The monomer–dimer gas on a three-dimensional net with coordination 2, 4 and 5

The infinite net has sites A to E in each cell (r₁,r₂,r₃). The bonds are A–B, A–B(0,−1,0), A–D, A–E(0,0,−1), A–E(0,−1,−1), B–C(1,0,0), B–E, C–D, D–E, D–E(0,−1,0) and their translates, where a bare letter means cell 0. Dimers cover bonds, no two sharing a site, with activity z = 1/4. Bound the pressure p = lim (ln Z)/N per site.

Bounds are rounded outwards (lower ones down, upper ones up). Gaps and percentages come from the printed numbers.

By Heilmann–Lieb the matching polynomial's roots are real, with squares x ≤ 4(5 − 1) = 16. So p is the mean of g(x) = ½ ln(1 + (1/4)x), whose derivatives alternate in sign. By Godsil, ⟨xᵏ⟩ counts closed walks of length 2k on the tree of self-avoiding paths.

From A or E, the paths of 1, 2, … steps number 5, 17, 53, 163, 508, and the closed walks of 2, 4, … steps 5, 5² + 3×3 + 2×4 = 42, 5³ + 2×5×17 + 3×3² + 2×4² + 53 = 407, then 4236 and 46047.
From B or D, the paths of 1, 2, … steps number 4, 13, 45, 138, 432, and the closed walks of 2, 4, … steps 4, 4² + 3×4 + 1 = 29, 4³ + 2×4×13 + 3×4² + 1² + 45 = 262, then 2633 and 28080.
From C, the paths of 1, 2, … steps number 2, 6, 24, 84, 252, and the closed walks of 2, 4, … steps 2, 2² + 2×3 = 10, 2³ + 2×2×6 + 2×3² + 24 = 74, then 670 and 6746.
With four rings of 4 bonds per cell, the mean first departs from that on the tree of all non-reversing paths at k = 4: 2888 − 8×4/5 = 14408/5.

For k = 0, 1, …, the moments mₖ = ⟨xᵏ⟩ begin 1, 4, 152/5, 1412/5, 14408/5, 31000, 1724552/5, 19640004/5. The means of (16 − x)xᵏ begin 12, 168/5, 204, 8184/5, 75528/5, 755448/5.

A Gauss, Radau or Lobatto rule replaces the spectrum by a few weighted nodes with the same moments up to order K, fixing none, one or both ends of x's range as nodes. The others are the roots of a polynomial that is orthogonal under the weight which vanishes at those ends. The rule integrates a Hermite interpolant of g, whose remainder has one sign, so rules with a node at 0 give lower bounds and the others upper bounds.
K = 1: Lobatto gives (3/4) g(0) + (1/4) g(16), so p ≥ 0.201.
   Gauss gives g(4), so p ≤ 0.347.
K = 2: Radau gives (9/19) g(0) + (10/19) g(38/5), so p ≥ 0.280.
   Radau gives (10/11) g(14/5) + (1/11) g(16) ≈ 0.2412 + 0.0732, so p ≤ 0.315.
K = 3: Lobatto gives (687/1700) g(0) + 0.5574 g(85/14) + (107/2780) g(16) ≈ 0 + 0.25735 + 0.03097, so p ≥ 0.2883.
   Gauss, from the roots of 30x² − 335x + 428, gives 0.69254 g(1.4715) + 0.30746 g(9.6951) ≈ 0.1085 + 0.1892, so p ≤ 0.2977.
K = 4: Radau, from the roots of 107x² − 1532x + 4089, gives 0.2968 g(0) + 0.49475 g(3.549) + 0.20841 g(10.77) ≈ 0 + 0.1571 + 0.1361, so p ≥ 0.2932.
   Radau, from the roots of 229x² − 2220x + 2323, gives 0.6323 g(1.193) + 0.35183 g(8.5010) + 0.01591 g(16) ≈ 0.0825 + 0.2005 + 0.0128, so p ≤ 0.2958.
K = 5: Lobatto, from the roots of 2323x² − 30146x + 69866, gives 0.2678 g(0) + 0.480042 g(3.02073) + 0.245612 g(9.95645) + 0.006531 g(16) ≈ 0 + 0.135029 + 0.153464 + 0.005256, so p ≥ 0.29374.
   Gauss, from the roots of 2023x³ − 35638x² + 151826x − 95204, gives 0.50389 g(0.75519) + 0.343186 g(5.47110) + 0.152928 g(11.3901) ≈ 0.043572 + 0.147905 + 0.103030, so p ≤ 0.29451.
K = 6: Radau, from the roots of 23801x³ − 498448x² + 2919654x − 4145182, gives 0.2166 g(0) + 0.41938 g(2.0927) + 0.247075 g(7.05751) + 0.116911 g(11.7921) ≈ 0 + 0.088237 + 0.125615 + 0.080272, so p ≥ 0.29412.
   Radau, from the roots of 124741x³ − 2028072x² + 7719422x − 4151830, gives 0.464822 g(0.641782) + 0.348947 g(4.79039) + 0.1835 g(10.83) + 0.002694 g(16) ≈ 0.034584 + 0.137374 + 0.120225 + 0.002168, so p ≤ 0.29436.

Gaps are relative to the last row's midpoint, p ≈ 0.294, and some odd K are skipped.
K | p ≥ | p ≤ | gap/p
6 | 0.29412 | 0.29436 | 0.082%
7 | 0.294168 | 0.294237 | 0.023%
8 | 0.294201 | 0.294224 | 0.0078%
10 | 0.2942092 | 0.2942114 | 0.00075%
12 | 0.29420998 | 0.29421021 | 7.8×10⁻⁵%
These rules and 15 exact moments took 4 s. The Mayer series begins 1/2 − 19/40 + 353/480 − 1801/1280 ≈ −0.6466, with growing terms from the second on. At K = 8, knowing only x ≤ 32 gives p ≤ 0.294230, and having no ceiling p ≤ 0.294237, which multiply the gap by 1.3 and 1.6.

The covered share of the sites is ρ = ⟨zx/(1 + zx)⟩. Its derivatives in x alternate too, and the rules without the top node are Padé approximants. These are the first few.
ρ ≤ 4z/(1 + 4z) = 0.5000
ρ ≥ 20z/(5 + 38z) ≥ 0.3448
ρ ≤ (120z + 428z²)/(30 + 335z + 428z²) ≤ 0.4040
ρ ≥ (2140z + 14376z²)/(535 + 7660z + 20445z²) ≥ 0.3845
ρ ≤ (40460z + 405264z² + 476020z³)/(10115 + 178190z + 759130z² + 476020z³) ≤ 0.3915
K = 12 gives 0.3896494 ≤ ρ ≤ 0.3896522. The Bethe approximation, which ignores rings, gives p ≈ 0.294132, and that lies 0.027% of p below the lower bound.